Thermal magnetization of the spin-½ transverse-field Ising antiferromagnet on the diamond chain at T = 5

The infinite diamond chain has sites A, B and C in each cell (x). The bonds are A–B, A–B(−1), A–C, A–C(−1) and their translates, where a bare letter means cell 0. Each site has Pauli matrices X, Y, Z, and H is the sum of XᵢXⱼ over bonds and −2 Zᵢ over sites. Bound ⟨Z₁⟩, where spin 1 is on A, in any equilibrium state at temperature T = 5 that has all of H's symmetries.

Bounds are rounded outwards (lower ones down, upper ones up), unless marked "about". Gaps come from the printed numbers.

In equilibrium no local operator a can lower the free energy, which gives the energy–entropy balance ⟨a†[H,a]⟩/T ≥ ⟨a†a⟩ ln(⟨a†a⟩/⟨aa†⟩). The right side is convex, and so at least its tangent (1 + t)⟨a†a⟩ − c⟨aa†⟩ whenever c ≥ eᵗ.

Number the nearby sites 2 = B, 3 = B(−1), 4 = C, 5 = C(−1), 6 = A(1). Then [H, X₁] = −4iY₁ and [H, Z₁] = −2iY₁X₂ − 2iY₁X₃ − 2iY₁X₄ − 2iY₁X₅, and so on. Symmetry, with complex conjugation, reduces the averages needed below to m₁ = ⟨Z₁⟩, m₂ = ⟨X₁X₂⟩, m₃ = ⟨Z₂⟩, m₄ = ⟨X₁X₆⟩, m₅ = ⟨Y₁Y₂⟩, m₆ = ⟨X₁X₂Z₆⟩, m₇ = ⟨Z₁X₂X₃⟩, m₈ = ⟨Z₁X₂X₄⟩ and m₉ = ⟨Z₁X₂X₅⟩. Each inequality is scaled to whole numbers.

For a lower bound:
a = X₁ + iY₁ has ⟨a†a⟩ = 2 − 2m₁, ⟨aa†⟩ = 2 + 2m₁ and ⟨a†[H,a]⟩ = −8 + 8m₁ − 8m₂, and with t = −1/4, c = 11/14 gives −107 + 327m₁ − 112m₂ ≥ 0.
a = Z₂ − iX₁Y₂ has ⟨a†a⟩ = 2 − 2m₂, ⟨aa†⟩ = 2 + 2m₂ and ⟨a†[H,a]⟩ = 4 + 4m₁ − 8m₂ + 4m₃ + 4m₄, and with t = 1, c = 11/4 gives 23 + 8m₁ + 79m₂ + 8m₃ + 8m₄ ≥ 0.
Added with weights 3, 4, these make −229 + 1013m₁ − 20m₂ + 32m₃ + 32m₄ ≥ 0. As no m exceeds 1 in size, m₁ ≥ 145/1013, about 0.143.

For an upper bound:
a = X₁ − iY₁ has ⟨a†a⟩ = 2 + 2m₁, ⟨aa†⟩ = 2 − 2m₁ and ⟨a†[H,a]⟩ = 8 + 8m₁ − 8m₂, and with t = 1, c = 11/4 gives 31 − 79m₁ − 16m₂ ≥ 0.
a = −iY₂ + X₁Z₂ − iY₁Z₂ has ⟨a†a⟩ = 3 + 2m₁ − 2m₂, ⟨aa†⟩ = 3 − 2m₁ + 2m₂ and ⟨a†[H,a]⟩ = 12 + 10m₁ − 20m₂ + 4m₃ + 4m₄ − 4m₅ − 4m₆ − 2m₇ − 2m₈ − 2m₉, and with t = 3/2, c = 9/2 gives 21 − 30m₁ + 25m₂ + 2m₃ + 2m₄ − 2m₅ − 2m₆ − m₇ − m₈ − m₉ ≥ 0.
Added with weights 3, 2, these make 135 − 297m₁ + 2m₂ + 4m₃ + 4m₄ − 4m₅ − 4m₆ − 2m₇ − 2m₈ − 2m₉ ≥ 0. As no m exceeds 1 in size, m₁ ≤ 53/99, about 0.535.

Imposing this for every a on k connected sites, at 12 equally spaced t up to ±1.375, with stationarity and positive density matrices on k + 1 sites, is a semidefinite program. Gaps are relative to a 14-site cluster's uncertified 0.36.
k | shapes of k sites | unknown averages | m₁ ≥ | m₁ ≤ | gap | time
1 | 2 | 5 | 0.172 | 0.527 | 99% | 0.3 s
2 | 1 | 37 | 0.277 | 0.424 | 41% | 0.2 s
3 | 4 | 143 | 0.304 | 0.409 | 29% | 4 s

At k = 3, the range is [−1.000, 1.000] without the balance inequalities, [0.304, 0.733] with only the negative t, [0.238, 0.409] with only the positive t, and [0.300, 0.413] with four t up to ±1.125. Leaving out stationarity gives [0.292, 0.415]. At other temperatures, with the t spaced to suit, it is [0.095, 0.104] at T = 20, [0.179, 0.209] at T = 10, [0.429, 0.689] at T = 5/2 and [0.525, 0.877] at T = 5/4.